Temple and Schur bounds for V₄ as a square with coupled diagonals

All 4 sites are V⁴⁺ (s = 1/2). H = Σ J Sᵢ·Sⱼ over 6 bonds (model values, cm⁻¹):
J = 150 on 2–3
J = 120 on 1–2, 1–4, 3–4
J = 20 on 1–3, 2–4
Bound E(S), the lowest energy of total spin S, and find the ground state's spin.

Bounds are rounded outwards (lower ones down, upper ones up), and the terms of Schur's sum are rounded up. Errors and differences come from the printed numbers.

With S(…) summing spins, H is H₀ = 20 S₁·S₃ + 20 S₂·S₄ + 120 S(1,3)·S(2,4) plus V = 30 S₂·S₃. If S(1,3) and S(2,4) have spins a and b, H₀ has Kambe's levels ε = −50 a(a+1) − 50 b(b+1) + 60 S(S+1) − 30. Also 30 S₂·S₃ ≥ −30×(1/2)×(1/2 + 1) = −22.5.

By Weyl, a sector's nth level is at least its nth ε − 22.5; ρ is this bound for n = 2. Its first Kambe state has ⟨H⟩ = η ≥ E, where each bond of V adds J × projection factors × the dot product of the groups it joins. V's squared elements w to other states follow from 6j symbols, and only nonzero ones are listed. Temple gives E ≥ η − Σw/(ρ − η) if η < ρ. The Schur complement gives E ≥ L if L < ρ and Σ w/(ε − 22.5 − L) ≤ η − L.

S = 1, 3 multiplets: (a, b) = (1, 1) at ε = −110, (0, 1) at −10, (1, 0) at −10.
  η = −110 + 30×(1/2)×(1/2)×(−1) = −117.5, and ρ = −32.5.
  To (0, 1) at −10: w = 30²×1/8 = 112.5
  To (1, 0) at −10: w = 30²×1/8 = 112.5
  Temple: E ≥ −117.5 − 225/85 ≥ −120.15.
  Schur: L = −120.07 works, as 112.5/87.57 + 112.5/87.57 ≤ 1.285 + 1.285 = 2.57 ≤ 2.57.

S = 0, 2 multiplets: (a, b) = (1, 1) at ε = −230, (0, 0) at −30.
  η = −230 + 30×(1/2)×(1/2)×(−2) = −245, and ρ = −52.5.
  To (0, 0) at −30: w = 30²×3/16 = 168.75
  Temple: E ≥ −245 − 168.75/192.5 ≥ −245.88.
  Schur: L = −245.88 works, as 168.75/193.38 ≤ 0.873 ≤ 0.88.

Diagonalization certifies −119.702 ≤ E(1) ≤ −119.701. Errors from that upper end, relative to η − E ≈ −117.5 + 119.701 = 2.201, with Schur and Ritz keeping the lowest Kambe states exactly:
  Weyl: ≥ −132.5 (582%)
  Temple: ≥ −120.15 (20%)
  1 state: ≥ −120.07 (17%), ≤ −117.5 (100%)

For other spins Weyl gives E(2) ≥ 107.5 from (1, 1). So S = 0 is lowest, by between −119.702 + 245 = 125.298 and −119.701 + 245.88 = 126.179 cm⁻¹.